Stability against breakup of charges (+4, +1, −2, −3) of masses (10, 10, 1.5, 1)

Four point charges move in continuous three-dimensional space, with H = Σ pᵢ²/2mᵢ + Σᵢ<ⱼ qᵢqⱼ/rᵢⱼ and ħ = 1. Particles 1 to 4 have charges +4, +1, −2, −3 and masses 10, 10, 1.5, 1. E is the bottom of the spectrum, at zero total momentum. Labels such as 13 name groups of particles. Is there a bound state, and by how much?

All bounds are rounded outwards (lower ones down, upper ones up). Percentages come from the printed numbers and, except the first trial function's, are rounded down.

By the HVZ theorem the continuum starts at the lowest breakup into two fragments. A trial energy proves binding only against lower bounds on those. A fragment with no attraction counts as 0, and a pair with attraction −g/r and ν = 1/mᵢ + 1/mⱼ has −g²/(2ν). Triples are bounded below by a verified local energy (Barta) or by their pairs. Upper bounds come from Gaussians or from their own breakups. Rounded outwards:
13: g = 8, ν = 23/30, energy [−41.740, −41.739]
14: g = 12, ν = 1.1, energy [−65.455, −65.454]
23: g = 2, ν = 23/30, energy [−2.609, −2.608]
24: g = 3, ν = 1.1, energy [−4.091, −4.090]
123: [−41.786, −41.739], not shown to be below its pair 13
124: [−65.545, −65.454], not shown to be below its pair 14
134: [−73.446, −73.270], at least 11% below its pair 14
234: [−4.099, −4.090], not shown to be below its pair 24

The breakups are:
fragments | their charges | energy
134 + 2 | −1, +1 | [−73.446, −73.270]
14 + 23 | +1, −1 | [−68.064, −68.062]
124 + 3 | +2, −2 | [−65.545, −65.454]
13 + 24 | +2, −2 | [−45.831, −45.829]
123 + 4 | +3, −3 | [−41.786, −41.739]
234 + 1 | −4, +4 | [−4.099, −4.090]
12 + 34 | +5, −5 | 0
The lowest is 134 + 2. If the lowest breakup has oppositely charged fragments, their 1/r tail binds them. Here every breakup is of that type. So the system is bound whatever a trial function gives.

A first trial function is exp(−Σ aᵢⱼrᵢⱼ²), with a₁₃ = 4.0, a₁₄ = 32, a₂₃ = 0.67, a₂₄ = 0.29 and the rest zero. Its kinetic energy is (3/2)Σaν ≈ (3/2)(4.0 × 23/30 + 32 × 1.1 + 0.67 × 23/30 + 0.29 × 1.1) ≈ 58.6. Each ⟨1/r⟩ is √(8/(πΩ)), where Ω is the pair's resistance in a network of conductances aᵢⱼ: Ω₁₂ = 1.161, Ω₁₃ = 0.2380, Ω₁₄ = 0.03106, Ω₂₃ = 1.066, Ω₂₄ = 1.171, Ω₃₄ = 0.2661. The potential energy is 4 × 1.481 − 8 × 3.271 − 12 × 9.055 − 2 × 1.546 − 3 × 1.475 + 6 × 3.093 ≈ −117.9. The total, about −59.3, is 19% short of −73.446.

Sums of such Gaussians, with every aᵢⱼ locally optimized as a random search adds terms, under a growing cap on their widths, give in ball arithmetic the upper bounds U. Margins are relative, and rounded down.
Gaussians | U | margin below −73.446 | below −73.270 (no proof) | seconds
1 | −59.6 | −18.9% | −18.7% | 0.03
3 | −70.8 | −3.61% | −3.38% | 0.08
8 | −73.9 | 0.618% | 0.859% | 0.2
20 | −74.675 | 1.67% | 1.91% | 0.8
60 | −74.859 | 1.92% | 2.16% | 2.3
200 | −74.880 | 1.95% | 2.19% | 9.0

U first passes −73.446 with eight Gaussians. The system is bound, by at least 1.43. A separate splitting of H into triples gives E ≥ −76.82, so the binding energy is at most 3.55.

In the last trial state (⟨1/r⟩ is rounded so as to raise the energy, and ⟨r⟩ is uncertified):
pairs | qᵢqⱼ | ⟨1/r⟩ | ⟨r⟩ | ⟨r⟩ of the pair alone
12 | +4 | 2.5179 | 0.497 | –
13 | −8 | 7.1534 | 0.232 | 0.144
14 | −12 | 9.7289 | 0.160 | 0.138
23 | −2 | 2.6281 | 0.515 | 0.575
24 | −3 | 2.5553 | 0.514 | 0.550
34 | +6 | 4.5110 | 0.301 | –